A waveguide of width 4 with two bulges

x | 0 | 1 | 4 | 6 | 12 | 14 | 17
ceiling | 4 | 6 | 8 | 6 | 8 | 7 | 4
floor | 0 | 0 | 0 | 0 | 0 | 0 | 0

Two hard walls run straight between these heights, and level beyond them. Bound the eigenvalues λₙ of −∇² below the continuum.

Bounds are rounded outwards (lower ones down, upper ones up), and all levels with the potential V are rounded down. Gaps and percentages come from the printed numbers.

The continuum's edge is π²/16 = 0.6168503. A cross-section of width w costs at least V = π²/w², so the lowest level of −f″ + Vf is a lower bound. Trial states f(x) times the local transverse ground state instead see W = V + (π²(a² + ab + b²)/3 + (a − b)²/4)/w², where a and b are the floor's and ceiling's slopes. So every level of −f″ + Wf is an upper bound (Born–Huang).

x | w | a, b | Ww²
0 to 1 | 4 to 6 | 0, 2 | 7π²/3 + 1 = 24.03
1 to 4 | 6 to 8 | 0, 2/3 | 31π²/27 + 1/9 = 11.44
4 to 6 | 8 to 6 | 0, −1 | 4π²/3 + 1/4 = 13.41
6 to 12 | 6 to 8 | 0, 1/3 | 28π²/27 + 1/36 = 10.26
12 to 14 | 8 to 7 | 0, −1/2 | 13π²/12 + 1/16 = 10.75
14 to 17 | 7 to 4 | 0, −1 | 4π²/3 + 1/4 = 13.41

At the energy edge − κ², the solution that decays on the left starts with f′/f = κ. By Sturm, a level lies lower exactly if f has a node or ends with f′/f < −κ. In unit steps, integrate with each step's least V at κ = 0.64, and with its largest W at κ = 0.58. The integration carries unrounded values.

to x | w there | least V | f′/f | largest W | f′/f
1 | 6 | 0.274 | 0.434 | 1.502 | 1.032
2 | 20/3 | 0.222 | 0.313 | 0.318 | 0.529
3 | 22/3 | 0.184 | 0.220 | 0.257 | 0.330
4 | 8 | 0.154 | 0.136 | 0.213 | 0.195
5 | 7 | 0.154 | 0.072 | 0.274 | 0.157
6 | 6 | 0.201 | 0.061 | 0.372 | 0.214
7 | 19/3 | 0.246 | 0.094 | 0.285 | 0.180
8 | 20/3 | 0.222 | 0.099 | 0.256 | 0.131
9 | 7 | 0.201 | 0.085 | 0.231 | 0.072
10 | 22/3 | 0.184 | 0.056 | 0.209 | −0.001
11 | 23/3 | 0.168 | 0.016 | 0.191 | −0.094
12 | 8 | 0.154 | −0.038 | 0.175 | −0.225
13 | 15/2 | 0.154 | −0.095 | 0.191 | −0.413
14 | 7 | 0.175 | −0.141 | 0.219 | −0.822
15 | 6 | 0.201 | −0.171 | 0.372 | −3.620
16 | 5 | 0.274 | −0.127 | 0.536 | node
17 | 4 | 0.395 | 0.056 | 0.838 | –

The first ends above −0.64 with no node, so no level is below 0.2072. The second has a node, so λ₁ ≤ 0.2805. These and finer steps give these levels, where with V only the first is a bound:

step | levels with V | with W
1 | 0.2152, 0.2889, 0.4332, 0.5800 | 0.2695, 0.3970, 0.5585
1/4 | 0.2260, 0.3045, 0.4528, 0.6002 | 0.2566, 0.3696, 0.5262
1/32 | 0.2293, 0.3098, 0.4592, 0.6059 | 0.2530, 0.3626, 0.5180

Cutting off a lead 1.5 widths down with a Robin wall of coefficient κ leaves a tail that costs at least its threshold minus κ². So λₙ is at least the smaller of that and the cut region's n-th level, which finite elements bound by Lehmann–Goerisch. The same functions, with tails that decay at the rate κ, give upper bounds. Binding is the edge minus the upper bound.

n | κ | lower | upper | binding/edge | gap/binding
1 | 0.6107 | 0.243817 | 0.243819 | 60.5% | 0.00054%
2 | 0.5262 | 0.339879 | 0.339880 | 44.9% | 0.00036%
3 | 0.3449 | 0.497866 | 0.497868 | 19.3% | 0.0017%

Neumann cuts at x = 0 and 17 leave level 4 at or above 0.6189, so exactly three levels lie below the edge. Of the binding energies of the first three, in steps of 1/32, V gives 104%, 111% and 132%, and W gives 98%, 92% and 83%. The stepped V also has one spurious level.